A moment bootstrap for the Hubbard model on the two-leg ladder at n = 2/3

Spin-½ electrons move on an infinite one-dimensional lattice with sites A and B in each cell. Each cell's bonds, with the far end's cell offset in brackets, are of two types:
  α (legs): A–A(1), B–B(1)
  β (rungs): A–B
Each site has three bonds.

  H = −Σ_bonds t T_ij + Σ_sites U d_i,

with T_ij = Σ_σ (c†_iσ c_jσ + h.c.), n_i = n_i↑ + n_i↓ and d_i = n_i↑ n_i↓. Here t = 1 and U = 12. There are n = 2/3 electrons per site, or 4/3 per cell, and e is the ground-state energy per site. Which families of operators raise the lower bound on e most?

Bounds on e are rounded outwards (lower ones down, upper ones up). Gaps and percentages come from the rounded bounds.

For any operators O_a, the matrix ⟨O_a† O_b⟩ is positive semidefinite. The expectation values (moments) of a ground state averaged over the symmetries of H obey this. So the least energy of all symmetric moments that do, and that have the given density, is a lower bound, which a sum of squares certifies. Sites are named by position, so B1 is site B of cell 1. The equation of motion
  [c↑(A1), H] = −[c↑(A0) + c↑(B1) + c↑(A2)] + 12 n↓(A1) c↑(A1)
suggests which O to try.

Positive density matrices on single bonds, kept throughout, give e ≥ −1.4143. At that optimum the amplitudes g = ⟨c†_i↑ c_j↑⟩ around a site have Σg² = 3 × 0.2845² ≈ 0.243, above Pauli's limit ⟨n↑⟩(1 − ⟨n↑⟩) = 0.333 × 0.667 ≈ 0.222. Operators are taken from windows: those of radius 0 to 3, counted in bonds, around the sites A0 A1 hold 2, 6, 10 and 14 sites. Taking as O every c_i and c†_i in the largest window gives −1.2638. That optimum has Σg² = 3 × 0.219² ≈ 0.144. The site is empty, spin up, spin down or doubly occupied with probabilities 0.338, 0.329, 0.329 and 0.004, for which Cauchy–Schwarz allows 0.329(√0.338 + √0.004)² ≈ 0.137, so no state has these moments. Adding b_iσ = (2n_i,−σ − 1)c_iσ gives −1.0401. With windows of radius 0, 1, 2 and 3 this bound is −1.4143, −1.0814, −1.0438 and −1.0401.

Upper bounds come from trial states. Uncorrelated sites, filled at random so as to minimize just the on-site terms, have energy 0. A Hartree–Fock state (local spins up to 0.33, a net spin of 0.33 per site) gives e ≤ −0.6460. Matrix-product states of bond dimension 16, 40 and 100 give e ≤ −0.7887, −0.8037 and −0.8093. A gap is the distance from a lower bound to −0.8093, relative to the energy 0.8093 gained over the uncorrelated sites.

Each round now tries every remaining family and keeps the best. One-site operators fill the window of radius 2, and the others that of radius 1, which has 6 bonds. Here a pair i, j is a bond; l is two bonds from i; ñ_i = n_i − 1; S is the spin. Adjoints and all spin components are included. The 4-site ρ is the density matrix of the sites A0 B0 A1 B1. A ground state also has ⟨[H, O]⟩ = 0, which is tried for number-conserving O of low degree whose equation needs no new moments. Each entry is the rise of the rounded lower bound, in percent of the distance 0.2308 from −1.0401 to the upper bound, and 0 stands for anything under 0.05.
family | new moments at first | round 1 | round 2 | round 3 | round 4 | round 5 | round 6
{n_i, n_i², S_i, c†_i c_j} | 83 | 0.3 | 0 | 0 | 0 | 0 | 0
{c_i c_i, c_i c_j} | 31 | 0 | 0 | 0 | 0 | 0 | 0
ñ_i c_j | 69 | 14.9 | 2.3 | 3.7 | 1.2 | kept | kept
S_i c_j | 82 | 41.9 | kept | kept | kept | kept | kept
c†_i c_j c_j | 69 | 2.4 | 1.0 | 0.3 | 0.2 | 0.5 | kept
S_i S_j | 16 | 0 | 0 | 0 | 0 | 0 | 0
{c†_i b_j, b†_i b_j} | 136 | 3.8 | 0 | 0 | 0 | 0 | 0
S_i b_j | 82 | 23.0 | 11.3 | kept | kept | kept | kept
c†_i c_l | 36 | 0 | 0 | 0 | 0 | 0 | 0
S_i S_l | 24 | 0 | 0 | 0 | 0 | 0 | 0
4-site ρ | 275 | 25.6 | 3.9 | 4.4 | kept | kept | kept
⟨[H, O]⟩ = 0 | 0 | no equations | no equations | no equations | 0 | 0 | 0.3
Most of what 4-site ρ offered in round 1 is also supplied by S_i c_j. Most of what ñ_i c_j offered in round 1 is also supplied by S_i c_j.

In the ladder each row adds to those above it. The last columns are some uncertified means at one optimum. Sums and limits use their unrounded values.
added | moments | largest matrix | seconds for this solve alone | lower bound | gap | d_i | T_ij on α | T_ij on β | S_i·S_j on α | S_i·S_j on β | Σg² | its Cauchy–Schwarz limit
bonds only | 18 | 4 | <0.1 | −1.4143 | 75% | 0.024 | 1.138 | 1.138 | −0.213 | −0.213 | 0.243 | 0.176
c_i | 30 | 14 | <0.1 | −1.2638 | 56% | 0.004 | 0.876 | 0.876 | −0.244 | −0.244 | 0.144 | 0.137
b_i | 54 | 28 | <0.1 | −1.0401 | 29% | 0.005 | 0.757 | 0.686 | −0.236 | −0.295 | 0.101 | 0.140
S_i c_j | 136 | 40 | 0.1 | −0.9434 | 17% | 0.008 | 0.700 | 0.674 | −0.095 | −0.134 | 0.090 | 0.147
S_i b_j | 248 | 52 | 0.2 | −0.9173 | 13% | 0.010 | 0.698 | 0.679 | −0.082 | −0.114 | 0.090 | 0.152
4-site ρ | 486 | 52 | 0.8 | −0.9072 | 12% | 0.010 | 0.710 | 0.635 | −0.093 | −0.091 | 0.088 | 0.152
ñ_i c_j | 573 | 64 | 0.8 | −0.9044 | 12% | 0.010 | 0.705 | 0.642 | −0.095 | −0.105 | 0.088 | 0.152
c†_i c_j c_j | 676 | 76 | 0.8 | −0.9033 | 12% | 0.010 | 0.704 | 0.642 | −0.095 | −0.106 | 0.088 | 0.152
⟨[H, O]⟩ = 0 | 676 | 76 | 0.8 | −0.9026 | 12% | 0.011 | 0.707 | 0.644 | −0.094 | −0.108 | 0.088 | 0.153
all the others at once | 1195 | 93 | 2 | −0.9020 | 11% | 0.010 | 0.705 | 0.645 | −0.096 | −0.103 | 0.088 | 0.153

From the bound −0.9026 after round 6, leaving out c_i costs 0.0867; b_i costs 0.0620; S_i c_j costs 0.0462; S_i b_j costs 0.0206; 4-site ρ costs 0.0045; ñ_i c_j costs 0.0042; c†_i c_j c_j costs 0.0018; ⟨[H, O]⟩ = 0 costs 0.0007.

The gap 0.0927 of the best bound splits among the terms of H by the difference of their uncertified means:
term | coefficient per site | mean in the bound | in the best trial state | part of the gap
d_i | 12 | 0.0105 | 0.0102 | −0.004
T_ij on α bonds | −1 | 0.7052 | 0.6316 | 0.074
T_ij on β bonds | −0.5 | 0.6448 | 0.5996 | 0.023

Result: −0.9020 ≤ e ≤ −0.8093, a gap of 11%. The best mean-field energy found, −0.6460, is too high by 0.1633 to 0.2560.